Intensity-dependent Rabi model: lowest level of a sector

A doublet (σz = ±1, σ₊ = σ₋† = |↑⟩⟨↓|) couples to an untruncated oscillator a. In units of a's quantum,
H = a†a + 0.25σz + 0.1(a√(a†a) + √(a†a)a†)(σ₊ + σ₋).
Enclose the lowest energy E among the states that H connects to |0,↑⟩ (no quanta).

Bounds are rounded outwards (lower ones down, upper ones up). Gaps, misses and percentage errors come from the printed numbers.

a√(a†a)σ₋ annihilates |0,↑⟩, and √(a†a)a†σ₋ and √(a†a)a†σ₊ alternately generate |0,↑⟩, |1,↓⟩, |2,↑⟩, |3,↓⟩, |4,↑⟩, …. In this chain d(n) = ⟨n|H|n⟩ and β(n) = ⟨n−1|H|n⟩², counting sites from 0.
|2j,↑⟩: d(2j) = 2j + 0.25, β(2j) = 0.01(2j)².
|2j+1,↓⟩: d(2j+1) = (2j+1) − 0.25 = 2j + 0.75, β(2j+1) = 0.01(2j+1)².
Thus d = 0.25, 0.75, 2.25, 2.75, 4.25, 4.75, 6.25, 6.75, … and β = 0, 0.01, 0.04, 0.09, 0.16, 0.25, 0.36, 0.49, ….

For any weight q > 0, a link can lower the energy by at most qψ(n)² + (β/q)ψ(n−1)², by a completed square. So H ≥ diag R, with R(n) = d(n) − q(n) − β(n+1)/q(n+1) and q(0) = 0. The weights q(2j) = 0.4(2j) and q(2j+1) = 0.4(2j+1) give
R(2j) = 2j + 0.25 − 0.4(2j) − 0.025(2j+1) = 1.15j + 0.225,
R(2j+1) = 2j + 0.75 − 0.4(2j+1) − 0.025(2j+2) = 1.15j + 0.3.
So R = 0.225, 0.3, 1.375, 1.45, 2.525, … and E ≥ R(0) = 0.225.

Now keep sites 0 to 3 exact. For the tail, q(2j) = 0.8(2j) and q(2j+1) = 0.8(2j+1) give
R(2j) = 2j + 0.25 − 0.8(2j) − 0.0125(2j+1) = 0.375j + 0.2375,
R(2j+1) = 2j + 0.75 − 0.8(2j+1) − 0.0125(2j+2) = 0.375j − 0.075.
Beyond site 3, R(n) ≥ R(5) = 0.675 ≥ x = 0.2298, so there the pivots of H − x, eliminated inwards by p(n) = d(n) − x − β(n+1)/p(n+1), are at least q(n). From q(4) = 3.2, rounding down:
p(3): 2.5202 − 0.16/3.2 → 2.4702
p(2): 2.0202 − 0.09/2.4702 → 1.9837
p(1): 0.5202 − 0.04/1.9837 → 0.5
p(0): 0.0202 − 0.01/0.5 → 0.0002
All are positive, so E ≥ 0.2298. The state ψ = (50, −10, 1) has Σψ² = 2601 and Σdψ² = 625 + 75 + 2.25 = 702.25, and the links subtract 2(500√0.01 + 10√0.04) ≥ 104, so ⟨H⟩ ≤ (702.25 − 104)/2601 ≤ 0.2301.

The coupling lowers the level by S = d(0) − E ≈ 0.0200. Each row is a separate certificate, whose pivots keep more digits than the worked ones.
last site kept | lower (pivots) | upper (chain cut there) | gap/S | time
1 | 0.22980 | 0.23075 | 0.048 | 3 ms
2 | 0.229993 | 0.230008 | 7.5e-4 | 3 ms
3 | 0.22999362 | 0.22999391 | 1.5e-5 | 3 ms
4 | 0.2299936811 | 0.2299936848 | 1.9e-7 | 3 ms

The bound 0.225 misses by 25% of S, of which 67% is ⟨R⟩ − R(0) and 33% the dropped squares. Uncertified, ⟨a†a⟩ ≈ 0.0393 and ⟨σz⟩ ≈ 0.923.

Second-order perturbation theory about site 0 gives 0.25 − 0.01/0.5 ≈ 0.2300000, which is too high by 0.032% of S. Fourth order adds (0.01/0.5²)(0.01/0.5 − 0.04/2) ≈ 0, and the sum, 0.2300000, is too high by 0.032% of S. Without the even links (rotating-wave approximation) the lowest level is in the pair |0,↑⟩, |1,↓⟩, at 0.5 − √(0.25² + 0.01) ≈ 0.23074, which is too high by 3.7% of S.

With the couplings scaled by λ, new round weights, and the miss and S taken from each row's upper bound:
λ | bound from the least R | E | its miss/S
0.25 | 0.248000 | [0.248749, 0.248750] | 60%
0.5 | 0.24375 | [0.24499, 0.24500] | 25%
1.5 | 0.20000 | [0.20492, 0.20493] | 11%
2 | 0.1500 | [0.1696, 0.1697] | 25%
3 | 0.0250 | [0.0655, 0.0656] | 22%